Hydrogen at the focus of a hard spheroid

Let r₁ and r₂ be the distances from z = −1.5 and z = 1.5 on the axis. An electron is kept to r₁ + r₂ < 6, with ψ = 0 on the boundary and H = −½∇² − 1/r₂, in atomic units. Enclose E, the lowest level with L_z = 1, in the 3D continuum.

Bounds are rounded outwards (lower ones down, upper ones up), as are the least and greatest ratios before they are added. Gaps come from the printed numbers.

Removing the wall gives E ≥ −1/8. The ball of radius 1.5 about the nucleus fits inside, so a local-energy bound in it gives E ≤ 3.232. The ball of radius 4.5 contains the cavity, so a local-energy bound in it gives E ≥ 0.0618.

With ξ, η = (r₁ ± r₂)/3 and ψ = (x + iy) f(ξ)g(η), 2r₁r₂(H − ε)ψ/ψ = α(ξ) + β(η), where
  αf = (1 − ξ²)f″ − 4ξf′ − (4.5εξ² + 3ξ)f,
  βg = (η² − 1)g″ + 4ηg′ + (4.5εη² − 3η)g.
For positive f and g that vanish at the wall, min α + min β ≥ 0 proves E ≥ ε, and max α + max β ≤ 0 proves E ≤ ε, since (H − ε)ψ/ψ then has one sign (Barta). Put ξ = 1 + t in f and η = 1 − 2t in g, with derivatives in t from now on. When a quotient's numerator and denominator are expanded in t^j(1 − t)^(n − j), it is a weighted mean of the ratios of their coefficients.

At ε = 0.83:
  αf = −(2t + t²)f″ − (4 + 4t)f′ − (6.735 + 10.47t + 3.735t²)f, and a finite α needs f″(1) = −(8/3)f′(1),
  f = (1 − t)(70 − 45t − 4t² + 7t³ − t⁴) = 70 − 115t + 41t² + 11t³ − 8t⁴ + t⁵,
  α = (−11.45 − 1.825t − 9.36t² + 38.81t³ − 11.615t⁴ − 15.675t⁵ + 3.735t⁶)/(70 − 45t − 4t² + 7t³ − t⁴),
  with ratios −11.45/70 ≈ −0.164, −70.525/375 ≈ −0.188, −190.235/821 ≈ −0.232, −245.88/941 ≈ −0.261, −141.345/596 ≈ −0.237, −37.74/198 ≈ −0.191, −7.38/27 ≈ −0.273.
  βg = −(t − t²)g″ − (2 − 4t)g′ + (0.735 − 8.94t + 14.94t²)g,
  g = 7 + t − 9t² − t³ + 6t⁴ − 2t⁵,
  β = (3.145 − 3.845t + 11.025t² − 43.335t³ + 106.89t⁴ − 150.05t⁵ + 107.52t⁶ − 29.88t⁷)/(7 + t − 9t² − t³ + 6t⁴ − 2t⁵),
  with ratios 3.145/7 ≈ 0.449, 18.17/50 ≈ 0.363, 54/144 ≈ 0.375, 64.19/214 ≈ 0.300, 76.975/177 ≈ 0.435, 29.23/82 ≈ 0.356, 8.82/20 ≈ 0.441, 1.47/2 ≈ 0.735.
Since −0.28 + 0.29 > 0, E ≥ 0.83.

At ε = 0.88:
  αf = −(2t + t²)f″ − (4 + 4t)f′ − (6.96 + 10.92t + 3.96t²)f,
  f = (1 − t)(23 − 14t − 2t² + 2t³) = 23 − 37t + 12t² + 4t³ − 2t⁴,
  α = (−12.08 − 1.72t + 11.72t² + 7.36t³ − 13.92t⁴ − 7.92t⁵)/(23 − 14t − 2t² + 2t³),
  with ratios −12.08/23 ≈ −0.525, −62.12/101 ≈ −0.615, −115.96/172 ≈ −0.674, −88.6/142 ≈ −0.624, −31.32/57 ≈ −0.549, −16.56/9 ≈ −1.840.
  βg = −(t − t²)g″ − (2 − 4t)g′ + (0.96 − 9.84t + 15.84t²)g,
  g = 11 + 3t − 17t² + 9t⁴ − 3t⁵,
  β = (4.56 + 8.64t − 41.6t² + 34.8t³ + 81.36t⁴ − 211.44t⁵ + 172.08t⁶ − 47.52t⁷)/(11 + 3t − 17t² + 9t⁴ − 3t⁵),
  with ratios 4.56/11 ≈ 0.415, 40.56/80 ≈ 0.507, 106/232 ≈ 0.457, 116/345 ≈ 0.336, 136.96/284 ≈ 0.482, 50.8/130 ≈ 0.391, 8.24/31 ≈ 0.266, 0.88/3 ≈ 0.293.
Since −0.52 + 0.51 < 0, E ≤ 0.88.

Polynomials fitted to flatten α and β do better, and are checked exactly. Numerical solutions guide the fits and each ε. The ranges are taken at ε ≈ E, and gaps are relative to the rise 0.978 above the free level.
degree | range of α | range of β | lower | upper | relative gap | seconds
2 | 7.4 | 1.7 | 0.6 | 2.0 | 1.4 | 0.2
3 | 1.0 | 0.12 | 0.79 | 1.09 | 0.31 | 0.2
4 | 0.17 | 0.080 | 0.836 | 0.874 | 0.039 | 0.2
6 | 0.0011 | 0.0019 | 0.85247 | 0.85289 | 4.3e-4 | 0.1
8 | 4.6e-6 | 2.5e-5 | 0.8526751 | 0.8526792 | 4.2e-6 | 0.2
11 | 3.1e-11 | 9.0e-9 | 0.8526771561 | 0.8526771575 | 1.4e-9 | 0.2
α and β approach the separation constants −0.4013 and 0.4013 (uncertified).

Varying the wall's ξ:
wall's ξ | lower | upper
1.7 | 1.58681 | 1.58682
2 | 0.85267 | 0.85268
2.4 | 0.40777 | 0.40778
2.8 | 0.19264 | 0.19265